Barta bounds for the 7iφ level of FO¹⁶⁺ at R = 3

An electron in ℝ³ has H = −½Δ − 9/r_A − 8/r_B in atomic units, with A and B fixed 3 apart. With ξ = (r_A+r_B)/3 and η = (r_B−r_A)/3, 7iφ is ρ³e^(3iφ)f(ξ)g(η), in cylindrical ρ and φ, where f has no node and g has 3 nodes. We enclose its energy E without any integral.

Bounds are rounded outwards (lower ones down, upper ones up). Gaps come from the printed bounds.

For E = −(2/9)p², 2r_Ar_B(H−E) acts on fg as the sum of
X = −(ξ²−1)∂² − 8ξ∂ + p²(ξ²−1) − 51ξ and Y = −(1−η²)∂² + 8η∂ + p²(1−η²) − 3η.
X's lowest eigenvalue α and Y's fourth β grow with p and cancel at 7iφ, so α + β ≥ 0 at some p proves E ≥ −(2/9)p². Barta's inequality, applied between the nodes, keeps them within the ranges of Xf/f and Yg/g for trial functions with the right numbers of nodes. These ratios have poles unless Xf and Yg vanish at the nodes.

From below, take p = 4.2, t = (ξ−1)/(ξ+1) in [0,1), and f = (ξ+1)^(2.08) e^(−4.2ξ). Then Xf/f has the term (8.4×6.08 − 51)ξ ≥ 0.072, and the rest is −25.792 − 10.566t, which runs from −25.792 at t = 0 to −36.358 at 1. Adding the ξ term's 0.072, α ≥ −36.29.
Put g = (η+0.54)(η−0.04)(η−0.59)exp(∫v dη) with v = ℓ + (η+0.54)(η−0.04)(η−0.59)(−0.1), where ℓ ≈ 0.206 + 1.201η + 0.007η² has the least degree that makes Yg vanish at −0.54, 0.04 and 0.59. Then Yg/g = 17.64 − 3η − 17.64η² − (1−η²)(1.274 + 0.537η + 1.225η² − 0.002η³ − 0.246η⁴ − 0.003η⁵ + 0.01η⁶) + 8η(0.205 + 1.232η + 0.016η² − 0.1η³) − (−24.309 − 1.385η − 7.868η² − 0.078η³ + 0.6η⁴), the last bracket coming from differentiating the factor (η+0.54)(η−0.04)(η−0.59). That is
40.675 − 0.512η + 0.136η² + 0.744η³ + 0.071η⁴ + 0.002η⁵ − 0.256η⁶ − 0.003η⁷ + 0.01η⁸,
whose turning and end values are 40.406 at η = −1, 40.874 at −0.53, 40.540 at 0.42 and 40.866 at 1. So β ≥ 40.40, α + β ≥ 4.11, and E ≥ −(2/9)(4.2)² ≥ −3.92. Here and below, coefficients are shown rounded, but each step and value uses the exact ones.

From above, take p = 3.3, and f = (ξ+1)^(3.72) e^(−3.3ξ). Then Xf/f has the term (6.6×7.72 − 51)ξ ≤ −0.048, and the rest is −39.432 − 24.998t, which runs from −39.432 at t = 0 to −64.430 at 1. Adding the ξ term's −0.048, α ≤ −39.48.
Put g = (η+0.52)(η−0.04)(η−0.57)exp(∫v dη) with v ≈ 0.235 + 0.668η − 0.131η², which makes Yg vanish at −0.52, 0.04 and 0.57. Then Yg/g = 10.89 − 3η − 10.89η² − (1−η²)(0.723 + 0.052η + 0.385η² − 0.174η³ + 0.017η⁴) + 8η(0.235 + 0.668η − 0.131η²) − (−26.845 − 2.157η − 3.983η² + 0.783η³)
= 37.012 + 0.983η − 1.226η² − 1.601η³ + 0.368η⁴ − 0.174η⁵ + 0.017η⁶,
whose turning and end values are 36.963 at η = −1, 36.382 at −0.65, 37.158 at 0.27 and 35.378 at 1. So β ≤ 37.16, α + β ≤ −2.32, and E ≤ −(2/9)(3.3)² ≤ −2.42.

At p = 4.2, β's floor 40.40 becomes 35.92 with the node −0.54 at −0.59, 21.12 with the node −0.54 at −0.49, 28.22 with the node 0.04 at −0.01, 29.77 with the node 0.04 at 0.09, 19.30 with the node 0.59 at 0.54, 33.78 with the node 0.59 at 0.64 and 40.44 without the coefficient −0.1. A floor can rise here because the certificate's numbers were rounded. Without (ξ+1)^(2.08), Xf/f would fall like −17.4ξ and give no bound.

Tuning p, the nodes and the polynomials in the two exponents, of the listed degrees in t and η, gives these bounds on E. It starts from a fit to the finite-difference results below. The slack is how far the floors lie under α and β at the true p.
degrees | lower | upper | gap/(−E) | slack under α, β | time
0, 3 | −3.66 | −2.61 | 35% | 12, 0.07 | 90 ms
0, 4 | −3.65 | −2.62 | 34% | 12, 0.005 | 0.1 s
1, 5 | −3.04 | −2.92 | 4.0% | 0.08, 0.003 | 0.1 s
1, 6 | −3.04 | −2.92 | 4.0% | 0.08, 8×10⁻⁵ | 0.1 s
2, 7 | −3.0349 | −3.0320 | 0.096% | 0.03, 3×10⁻⁵ | 0.1 s
3, 9 | −3.03334 | −3.03293 | 0.014% | 0.0006, 1×10⁻⁶ | 0.2 s
4, 11 | −3.033311 | −3.033288 | 0.00076% | 0.0002, <10⁻⁶ | 0.3 s

Finite differences, uncertified, give E ≈ −3.03330 and α = −β ≈ −38.28, with g vanishing at η ≈ −0.529, 0.040 and 0.580.